LiHe⁴⁺ at a bond length of 1 in a trap: finding a lower bound with a short, complete proof

An electron moves around two fixed nuclei on the z axis: A, of charge 3, at z = −0.5, and B, of charge 2, at z = 0.5. Its distances are a from A, b from B and r from the origin. A harmonic trap of frequency 8 is centred on the origin. E is the ground-state energy. In atomic units, without the constant Coulomb energy between A and B,
  H = −∇²/2 + V, with V = −3/a − 2/b + 32r².
A large variational calculation gives a computed E, which guides the searches but is not used in the proofs. The task is to prove a lower bound without a basis set, and to find an upper bound.

Use the prolate spheroidal coordinates λ = a + b and μ = a − b, and let p = λ² − μ², so that λ ≥ 1, −1 ≤ μ ≤ 1 and V = 8(−1 + λ² + μ²) − 10λ/p + 2μ/p. The lowest state is unique and has no nodes, so it is a function of λ and μ. With Δ = ∇²,
  |∇λ|² = 4(λ² − 1)/p, |∇μ|² = 4(1 − μ²)/p, ∇λ·∇μ = 0, Δλ = 8λ/p, Δμ = −8μ/p.

The local energy of φ = exp(−S) is
  W = Hφ/φ = V + ΔS/2 − |∇S|²/2.
For any state ψ of this form, integration by parts gives ⟨ψ|H − W|ψ⟩ = ∫|∇ψ − ψ∇φ/φ|²/2 ≥ 0, so E ≥ inf W (Barta's inequality). Here S must be finite inside the region. It may have cusps, but no kink across a surface, which would add a delta function to W. To be checked by hand, the proof must be short, so allow at most 30 terms in the numerator of W minus a constant, as one fraction in λ and μ. Limits are for ε → 0⁺. Proved bounds are rounded outwards.

A beam search adds simple terms to S one at a time, within that limit, with constants sized from the variational calculation. At each step it keeps up to three forms of S, judged by their gap to the computed E and the length of the numerator, and in all it tries about 170. The steps below retrace the start of the winning form, and show in hindsight that all but the last fall short of the final bound. Each new term is compared with others that are picked afterwards, from those that do clearly worse, or from the best few of those that are too long for the search.

Start with S = αλ + βμ, for which
  W = −2α²(λ² − 1)/p − 2β²(1 − μ²)/p + 8(−1 + λ² + μ²) + 2(2α − 5)λ/p + 2(1 − 2β)μ/p.
A search over simple configurations finds one that bounds inf W from above.
  At λ = 1.2, μ = 0 (in the midplane), W is W₁ = −11α²/18 − 25β²/18 + 10α/3 − 361/75.
So inf W ≤ W₁ = −221/825 − (11α − 30)²/198 − 25β²/18. Whatever the coefficients, that is at most −0.2.

Some candidates for a term γf, with all the coefficients optimized (computed):
  f | terms in the numerator | best γ | inf W
  μ⁴ | 11 | −0.099 | −0.37
  λ² | 8 | 0.86 | 0.57
  1/(3 + λ − μ) | 44 | −1.1 | −0.69
The winning form has f = λ², for which Δf = 8(3λ² − 1)/p, so that S = αλ + βμ + γλ².
The winning form has three more terms, ln(0.2 + μ²), μ⁴ and μ², which raise inf W to about 1.59 (computed). But no short proof is found beyond this step, so stop here.
This step's optimum has α ≈ 0.974, β ≈ 0.306 and γ ≈ 0.860. To leave room to round the coefficients, aim for E ≥ 0.4. The best bound proved along the way is E ≥ 1.54, with S = 17λ/20 + 13μ/40 + 7λ²/8 − μ⁴/5 + 7μ²/20, but its proof is not short enough to check by hand.

Round the coefficients to fractions one at a time, optimizing the rest again. Repeat with larger denominators, and keep the shortest proof found. With S = 0.95λ + 0.325μ + 0.875λ²,
  p(V − 0.4) = −10λ − 8.4λ² + 8λ⁴ + 2μ + 8.4μ² − 8μ⁴
  pΔS/2 = −3.5 + 3.8λ + 10.5λ² − 1.3μ
  p|∇S|²/2 = 2(0.95 + 1.75λ)²(λ² − 1) + 0.21125(1 − μ²)
The variables separate, as p(W − 0.4) = F + G with
  F = −1.695 + 0.45λ + 6.42λ² − 6.65λ³ + 1.875λ⁴
  G = −0.21125 + 0.7μ + 8.61125μ² − 8μ⁴
Numerically, F is lowest near λ = 1.00, at 0.400, and G near μ = −1.00, at −0.300. As p > 0, it is enough to prove F ≥ 0.35 and G ≥ −0.35.
Clearing the denominators of F,
  N = 200(F − 0.35) = −409 + 90λ + 1284λ² − 1330λ³ + 375λ⁴
Put λ = 1 + w, with w ≥ 0. Then
  N = 10 + 168w − 456w² + 170w³ + 375w⁴
Rounding each coefficient down gives N ≥ 10Q, where
  Q = 1 + 16w − 46w² + 17w³ + 37w⁴
    Its terms come closest to cancelling near w = 0.57, so try simple squares, including some that are small there, and choose among them by linear programming:
    = 16w(3 − 5w)²/9 + 7w²(1 − 2w)² + 1 + w²/3 + 5w³/9 + 9w⁴
Clearing the denominators of G,
  M = 800(0.35 + G) = 111 + 560μ + 6889μ² − 6400μ⁴
Put μ = 1 − 2v, with 0 ≤ v ≤ 1. Then
  M = 1160 + 22524v − 126044v² + 204800v³ − 102400v⁴ = 20000v(1 − 2v)²(1 − v) + 100v(1 − v)(7 − 13v)² + 8(1 − v²)(7 − 13v)² + 177(1 − 3v²)²(1 − v) + (1 − v)⁴(583 + 1585v) + 8 + 4v + 4v³ + 16v⁴ + 8v⁵
In the final forms, every term is a product of squares and of factors that are nonnegative in the allowed ranges, so W ≥ 0.4 everywhere, and E ≥ 0.4.

For an upper bound, try ψ = P exp(−S), with S = αλ and P a polynomial. With the parameters optimized (computed), a constant polynomial gives 2.14.
For one more term in it, 11 candidates are tried. The best, and a few of those that do clearly worse, would give:
  μ: 1.89
  μ³: 2.01
  μ⁴: 2.11
  λ³: 2.02
  λμ²: 2.07
Keep μ.
The other 10 are tried for the next term, and are listed in the same way:
  λ³: 1.819
  λ: 1.822
  λ²μ²: 1.852
  λμ: 1.886
Keep λ³.

Take S = 3λ and P = 17 − 6μ − λ³. By the variational principle E ≤ ⟨WP² + |∇P|²/2⟩/⟨P²⟩, where ⟨X⟩ is the mean of X with weight exp(−2S). Here
  W = V + ΔS/2 − |∇S|²/2 = 18/p − 8 + 2λ/p + 2μ/p − 18λ²/p + 8λ² + 8μ²
  P² = 289 − 204μ + 36μ² − 34λ³ + 12λ³μ + λ⁶
  |∇P|²/2 = 18(4 − 4μ² − λ⁴ + λ⁶)/p
The volume element is proportional to λ² − μ², with μ from −1 to 1 and λ from 1 to ∞. Every integrand is then a polynomial times exp(−kλ), and the integrals Aₙ of λⁿ exp(−kλ) obey Aₙ = A₀ + nAₙ₋₁/k.
With the exact means, ⟨P²⟩ ≈ 233.4 and ⟨WP² + |∇P|²/2⟩ ≈ 429.7, which proves E ≤ 1.85.

Together, 0.4 ≤ E ≤ 1.85, a window of 1.45.